Bounds on the charge gap of a C₁₀H₁₀ non-Kekulé diradical with one square in the Hubbard model

The molecule is C₁₀H₁₀, with the SMILES [CH2]C(=C)C1=C(C=C)C([CH2])=C1. Its 10 carbons, numbered in that order, have one π orbital each, and the 10 bonds are 1–2–3, 4–5–6–7, 8–9, 2–4, 4–10, 5–8 and 8–10. The Hamiltonian is H = −t Σ hᵢⱼ + U Σ nᵢ↑nᵢ↓, where hᵢⱼ = Σσ (c†ᵢσ cⱼσ + h.c.) hops along a bond. Here t = 1 and U = 4, so energies are in units of t.

E(N) is the lowest energy of this finite lattice model with N π electrons and any spin. We bound Δ = E(11) + E(9) − 2E(10), the model's ionization energy less its electron affinity.

Bounds are rounded outwards (lower ones down, upper ones up). Differences and percentages come from the printed numbers.

The Hückel levels are ±2.409, ±1.584, ±1.180, ±0.544 and 0 (twice), so 10 free electrons leave an open shell, with two in the two orbitals at 0. The graph is bipartite, so particle–hole symmetry gives E(11) = E(9) + 4.

energy | N = 9 | N = 10 | N = 11 | second difference
free electrons | −11.434 | −11.434 | −11.434 | 0.000
least interaction energy | 0 | 0 | 4 | 4
best determinant found (upper bounds) | −5.328 | −4.498 | −1.328 | 2.340
Lanczos vector (upper bounds) | −6.404 | −5.352 | −2.404 | 1.896

The Lanczos vectors have spins 1/2, 0 and 1/2. To prove Δ > 0, lower bounds on E(9) and E(11) must add up to more than 2×(−5.352) = −10.704. For each N we minimize ⟨H⟩ over moments for which ⟨A†B⟩ is a positive semidefinite matrix and ⟨A†(Σnᵢ − N)⟩ = 0, averaging over the symmetry (1↔3), and verify the dual solution in interval arithmetic. For N = 9 and 11 every multiplet has a member with total Sᶻ = ½, so that is fixed too. Rung 0 draws A and B from 1, cᵢσ, nᵢ, nᵢ↑nᵢ↓, cᵢ↑cᵢ↓ and the spins Sᵢ, and each later rung adds a family, all together with adjoints, spin-rotated images and i ↔ j.

rung | added | most moments | seconds | E(9) ≥ | E(10) ≥ | E(11) ≥ | Δ ≥ | Δ ≤
0 | – | 505 | 1.3 | −11.434 | −11.434 | −7.434 | −8.164 | 14.060
1 | nᵢ↓cᵢ↑ on the 10 atoms | 725 | 1.9 | −7.637 | −6.333 | −3.637 | −0.570 | 3.858
2 | Sᶻᵢcⱼ↑ + S⁻ᵢcⱼ↓ on the 10 bonds | 1544 | 9.0 | −7.025 | −5.748 | −3.025 | 0.654 | 2.688
3 | Sᶻᵢcₖ↑ + S⁻ᵢcₖ↓ on the 12 pairs i, k two bonds apart | 3194 | 40 | −6.810 | −5.516 | −2.810 | 1.084 | 2.224
4 | c†ᵢσ cⱼσ′ and cᵢσ cⱼσ′ on the 10 bonds | 4124 | 88 | −6.802 | −5.514 | −2.802 | 1.100 | 2.220

Rung 2 is the first to prove Δ > 0. By the last, 10 electrons are favoured over both 9 and 11 for every chemical potential between −5.352 + 6.802 = 1.450 and −2.802 + 5.352 = 2.550. Rung 3 shows that the determinants' 2.340 is too high. The last brackets on the three energies are 0.398, 0.162 and 0.398 wide, which makes that on Δ 1.120 wide, or 59% of the trial states' |Δ|.

Rung 2 gives these bounds when it is told less about the sector.

rung 2 with | E(9) ≥ | E(10) ≥ | E(11) ≥ | Δ ≥ | Δ ≤
no condition on Sᶻ | −7.058 | −5.748 | −3.058 | 0.588 | 2.688
only ⟨Σnᵢ⟩ = N | −7.058 | −5.748 | −3.058 | 0.588 | 2.688

These are some of the last rung's uncertified moments, with the symmetry-averaged trial states' in brackets.

moment | N = 9 | N = 10 | N = 11
⟨n₁⟩ | 0.928 (0.984) | 1.000 (1.000) | 1.072 (1.016)
⟨n₂⟩ | 0.900 (0.976) | 1.000 (1.000) | 1.100 (1.024)
⟨n₄⟩ | 0.865 (0.888) | 1.000 (1.000) | 1.135 (1.112)
⟨n₅⟩ | 0.850 (0.705) | 1.000 (1.000) | 1.150 (1.295)
⟨n₆⟩ | 0.897 (0.858) | 1.000 (1.000) | 1.103 (1.142)
⟨n₇⟩ | 0.917 (0.846) | 1.000 (1.000) | 1.083 (1.154)
⟨n₈⟩ | 0.905 (0.961) | 1.000 (1.000) | 1.095 (1.039)
Σ⟨nᵢ↑nᵢ↓⟩ | 0.614 (0.706) | 0.871 (0.882) | 1.614 (1.706)

For other values of U rung 2 gives:

U | E(9) | E(10) | E(11) | Δ ≥ | trial Δ | Δ ≤
1 | [−9.794, −9.673] | [−9.464, −9.353] | [−8.794, −8.673] | 0.118 | 0.360 | 0.582
2 | [−8.593, −8.285] | [−7.906, −7.677] | [−6.593, −6.285] | 0.168 | 0.784 | 1.242
8 | [−5.470, −4.635] | [−3.542, −3.126] | [2.530, 3.365] | 3.312 | 4.982 | 5.814
16 | [−4.348, −3.519] | [−1.922, −1.648] | [11.652, 12.481] | 10.600 | 12.258 | 12.806